Contact forces on a line: energy bounds for AAAAABB with masses 1 : 1

Particles on a continuous line, at zero total momentum, have H = Σpᵢ²/2mᵢ − Σgᵢⱼ δ(xᵢ − xⱼ), with ħ = 1, masses m_A = 1 and m_B = 1, and couplings g_AA = 3, g_AB = 2 and g_BB = −1. Like particles are bosons. Bound the bottom E of the spectrum of AAAAABB, and test its stability.

Bounds given as decimals are rounded outwards (lower ones down, upper ones up), and decimal values of ε down. Percentages come from the printed numbers.

Pairs. If the kinetic energy is shared out as Σaᵢⱼpᵢⱼ², with pᵢⱼ conjugate to xᵢ − xⱼ, each attractive pair contributes at least −g²/4a. With μ the reduced mass, the naive a = 1/(12μ) drops the pairs' overall motion, and Hall and Post's a = (mᵢ + mⱼ)/(2μΣm) does not. Their optimized version also mixes spectators' momenta into each pᵢⱼ (particles are numbered alphabetically). Percentages are gaps to the best upper bound, relative to its size.
The attractive pairs AA and AB get a = (1/6, 1/6) and E ≥ 10 × (−27/2) + 10 × (−6) = −195 (145%), or a = (2/7, 2/7) and E ≥ 10 × (−63/8) + 10 × (−7/2) = −455/4 (43%). With p₁₂ = (p₁ − p₂)/2 and p₁₆ = (p₁ − p₆)/2 + (5/48)(p₂ + p₃ + p₄ + p₅) + (1/8)p₇, the shares can be a = (0.33619, 0.25451), rounded down, and E ≥ −106.22 (34%).

Orderings. Cut space into the orderings of the particles, and split each contact's g into shares y and y′ for the two orderings that meet there. In one ordering, give the particles numbers u that step up by y from left to right. Completing the squares |∂ᵢΨ + 2mᵢuᵢΨ|², with Σmu shifted to 0, absorbs those shares and leaves the energy ε = −2[Σmu² − (Σmu)²/Σm], so E ≥ min ε. One choice is y = g/2. Another is Barta's, 2mᵢuᵢ = −∂ᵢ ln ψ for ψ = exp(−Σκᵢⱼ|xᵢ − xⱼ|) with κ = μg, and then ε is ψ's local energy. Mirror images are counted together.
Here κ = 3/2 (AA), 1 (AB) and −1/2 (BB).
ordering | ε for y = g/2 | 2mu from ψ | its ε
AAAAABB | −598/7 | −8, −5, −2, 1, 4, 11/2, 9/2 | −321/4
AAAABAB | −619/7 | −8, −5, −2, 1, 7/2, 6, 9/2 | −325/4
AAAABBA | −418/7 | −8, −5, −2, 1, 7/2, 5/2, 8 | −353/4
AAABAAB | −598/7 | −8, −5, −2, 3/2, 3, 6, 9/2 | −321/4
AAABABA | −517/7 | −8, −5, −2, 3/2, 3, 5/2, 8 | −349/4
AAABBAA | −328/7 | −8, −5, −2, 3/2, 1/2, 5, 8 | −369/4
AABAAAB | −615/7 | −8, −5, −1/2, 0, 3, 6, 9/2 | −309/4
AABAABA | −530/7 | −8, −5, −1/2, 0, 3, 5/2, 8 | −337/4
AABABAA | −69 | −8, −5, −1/2, 0, 1/2, 5, 8 | −357/4
ABAAAAB | −670/7 | −8, −5/2, −3, 0, 3, 6, 9/2 | −289/4
ABAAABA | −83 | −8, −5/2, −3, 0, 3, 5/2, 8 | −317/4
BAAAAAB | −109 | −9/2, −6, −3, 0, 3, 6, 9/2 | −261/4
Halving is limited by BAAAAAB, where u = (0, 1, 5/2, 4, 11/2, 7, 8) and E ≥ −2[333/2 − 28²/7] = −109 (37%). Barta's choice is limited by AAABBAA, and gives E ≥ −369/4 (16%).

Best shares. Maximizing min ε, with y + y′ ≥ g at each contact, is a convex problem, whose solution is rounded here. The last column compares its multipliers with the orderings' probabilities in the best one-term trial state, each rounded so that they add up to 1.
ordering | y | ε | probability
AAAAABB | 1.5, 1.5, 1.5, 1.5, 0.719, −0.5 | −79.64 | 0.113 / 0.113
AAAABAB | 1.5, 1.5, 1.5, 1.015, 1.281, −0.305 | −79.63 | 0.105 / 0.103
AAAABBA | 1.5, 1.5, 1.5, 1.182, −0.5, 2.305 | −79.66 | 0.074 / 0.069
AAABAAB | 1.5, 1.5, 1.347, 0.985, 1.5, −0.246 | −79.66 | 0.104 / 0.103
AAABABA | 1.5, 1.5, 1.478, 0.818, 0.053, 2.246 | −79.63 | 0.074 / 0.069
AAABBAA | 1.5, 1.5, 1.574, −0.5, 1.947, 1.5 | −79.65 | 0.065 / 0.058
AABAAAB | 1.5, 1.695, 0.653, 1.5, 1.5, −0.198 | −79.64 | 0.109 / 0.110
AABAABA | 1.5, 1.802, 0.522, 1.5, 0.126, 2.198 | −79.61 | 0.078 / 0.073
AABABAA | 1.5, 1.874, 0.426, 0.426, 1.874, 1.5 | −79.65 | 0.035 / 0.031
ABAAAAB | 2.057, 0.305, 1.5, 1.5, 1.5, −0.147 | −79.62 | 0.120 / 0.130
ABAAABA | 2.147, 0.198, 1.5, 1.5, 0.198, 2.147 | −79.67 | 0.044 / 0.043
BAAAAAB | −0.057, 1.5, 1.5, 1.5, 1.5, −0.057 | −79.65 | 0.079 / 0.098
So E ≥ −79.67, and with six decimals in y, E ≥ −79.64 (0.21%, 0.1 s).

Upper bounds. The state exp(−Σ c × gap between neighbours) is continuous if each rate c depends only on the two groups that the gap separates, and an ordering then has weight Π1/c, as does its mirror image.
Barta's ψ has c = 8 (A|AAAABB), 9/2 (B|AAAAAB), 13 (AA|AAABB), 21/2 (AB|AAAAB), 10 (BB|AAAAA), 15 (AAA|AABB), 27/2 (AAB|AAAB) and 14 (ABB|AAAA), and the weighted mean of its ε gives E ≤ −78.81. Rates (7.8, 5.2, 13, 11, 10, 15, 14, 14) give −79.31, and a sum of six such terms gives −79.47 (12 s).

Result. The same method bounds the fragments, whose energies are the break-up thresholds. For the whole cluster, −79.64 ≤ E ≤ −79.47. The thresholds obey E(AAAAAB) ≥ −62.96, E(AAAABB) ≥ −45.02, E(AAAAA) + E(BB) ≥ −45.00 and E(AAAAB) + E(AB) ≥ −35.28, and the rest are no lower than the last, so AAAAABB is stable by at least 16.